Anisotropic intensity-dependent Rabi model: bounds on ⟨a†a⟩

A doublet (σz = ±1, σ₊ = σ₋† = |↑⟩⟨↓|) couples to an untruncated oscillator a. In units of a's quantum,
H = a†a + 0.5σz + 0.2(a√(a†a)σ₊ + √(a†a)a†σ₋) + 0.6(√(a†a)a†σ₊ + a√(a†a)σ₋).
Enclose ⟨a†a⟩ in the lowest of the states that H connects to |0,↓⟩ (no quanta).

Bounds are rounded outwards (lower ones down, upper ones up), and pivots are rounded down. Widths come from the printed numbers.

a√(a†a)σ₊ annihilates |0,↓⟩, and √(a†a)a†σ₊ and √(a†a)a†σ₋ alternately generate |0,↓⟩, |1,↑⟩, |2,↓⟩, |3,↑⟩, |4,↓⟩, …. In this chain d(n) = ⟨n|H|n⟩ and β(n) = ⟨n−1|H|n⟩², counting sites from 0.
|2j,↓⟩: d(2j) = 2j − 0.5, β(2j) = 0.04(2j)².
|2j+1,↑⟩: d(2j+1) = (2j+1) + 0.5 = 2j + 1.5, β(2j+1) = 0.36(2j+1)².
Thus d = −0.5, 1.5, 1.5, 3.5, 3.5, 5.5, 5.5, 7.5, … and β = 0, 0.36, 0.16, 3.24, 0.64, 9, 1.44, 17.64, ….

The lowest state is a trial state for H + εa†a, whose lowest level therefore obeys E(ε) ≤ E(0) + ε⟨a†a⟩. So E(0) is needed from above, and E(±ε) from below. The state ψ = (200, −58, 17, −8, 2, −1) has Σψ² = 43722 and Σdψ² = −20000 + 5046 + 433.5 + 224 + 14 + 5.5 = −14277, and the links subtract 2(11600√0.36 + 986√0.16 + 136√3.24 + 16√0.64 + 2√9) ≥ 15236, so ⟨H⟩ ≤ (−14277 − 15236)/43722 ≤ −0.675. Its own value of a†a, (3364 + 578 + 192 + 16 + 5)/43722 ≈ 0.0950, is no bound.

For ε = 0.05, d(2j) = 2.1j − 0.5 and d(2j+1) = 2.1j + 1.55. For any weight q > 0, a link can lower the energy by at most qψ(n)² + (β/q)ψ(n−1)², by a completed square. So H ≥ diag R, with R(n) = d(n) − q(n) − β(n+1)/q(n+1) and q(0) = 0. The weights q(2j) = 0.4(2j) and q(2j+1) = 0.75(2j+1) give
R(2j) = 2.1j − 0.5 − 0.4(2j) − 0.48(2j+1) = 0.34j − 0.98,
R(2j+1) = 2.1j + 1.55 − 0.75(2j+1) − 0.1(2j+2) = 0.4j + 0.6.
Beyond site 5, R(n) ≥ R(6) = 0.04 ≥ x = −0.6706, so there the pivots of H − x, eliminated inwards by p(n) = d(n) − x − β(n+1)/p(n+1), are at least q(n). From q(6) = 2.4, rounding down:
p(5): 6.4206 − 1.44/2.4 → 5.8206
p(4): 4.3706 − 9/5.8206 → 2.8243
p(3): 4.3206 − 0.64/2.8243 → 4.0939
p(2): 2.2706 − 3.24/4.0939 → 1.4791
p(1): 2.2206 − 0.16/1.4791 → 2.1124
p(0): 0.1706 − 0.36/2.1124 → 0.0001
All are positive, so E(0.05) ≥ −0.6706.

For ε = −0.05, d(2j) = 1.9j − 0.5 and d(2j+1) = 1.9j + 1.45. The same q gives R(2j) = 0.14j − 0.98 and R(2j+1) = 0.2j + 0.5. Beyond site 5, R(n) ≥ R(6) = −0.56 ≥ x = −0.6803, and from q(6) = 2.4:
p(5): 5.9303 − 1.44/2.4 → 5.3303
p(4): 3.9803 − 9/5.3303 → 2.2918
p(3): 4.0303 − 0.64/2.2918 → 3.751
p(2): 2.0803 − 3.24/3.751 → 1.2165
p(1): 2.1303 − 0.16/1.2165 → 1.9987
p(0): 0.1803 − 0.36/1.9987 → 0.0001
So E(−0.05) ≥ −0.6803.

Hence ⟨a†a⟩ ≥ (−0.6706 + 0.675)/0.05 = 0.088 and ⟨a†a⟩ ≤ (−0.675 + 0.6803)/0.05 = 0.106. With more digits in the energies, and ⟨a†a⟩ ≈ 0.0964 as the scale:
last site kept | ε | lower | upper | width/⟨a†a⟩
2 | ±0.1 | 0.00 | 2.29 | 24
2 | ±0.01 | −1.01 | 1.27 | 24
2 | ±0.001 | −11.3 | 11.5 | 237
5 | ±0.1 | 0.08 | 1.85 | 18
5 | ±0.01 | 0.0935 | 0.0995 | 0.062
5 | ±0.001 | 0.075 | 0.118 | 0.45
12 | ±0.1 | 0.08 | 0.25 | 1.8
12 | ±0.01 | 0.0955 | 0.0974 | 0.020
12 | ±0.001 | 0.09635 | 0.09654 | 0.0020

The curvature −E″(0) ≈ 0.18 adds about 0.18|ε| to the width at small ε, while errors in the energies are divided by |ε|. From the row with last site 12 and ε = ±0.001, 0.09635 ≤ ⟨a†a⟩ ≤ 0.09654.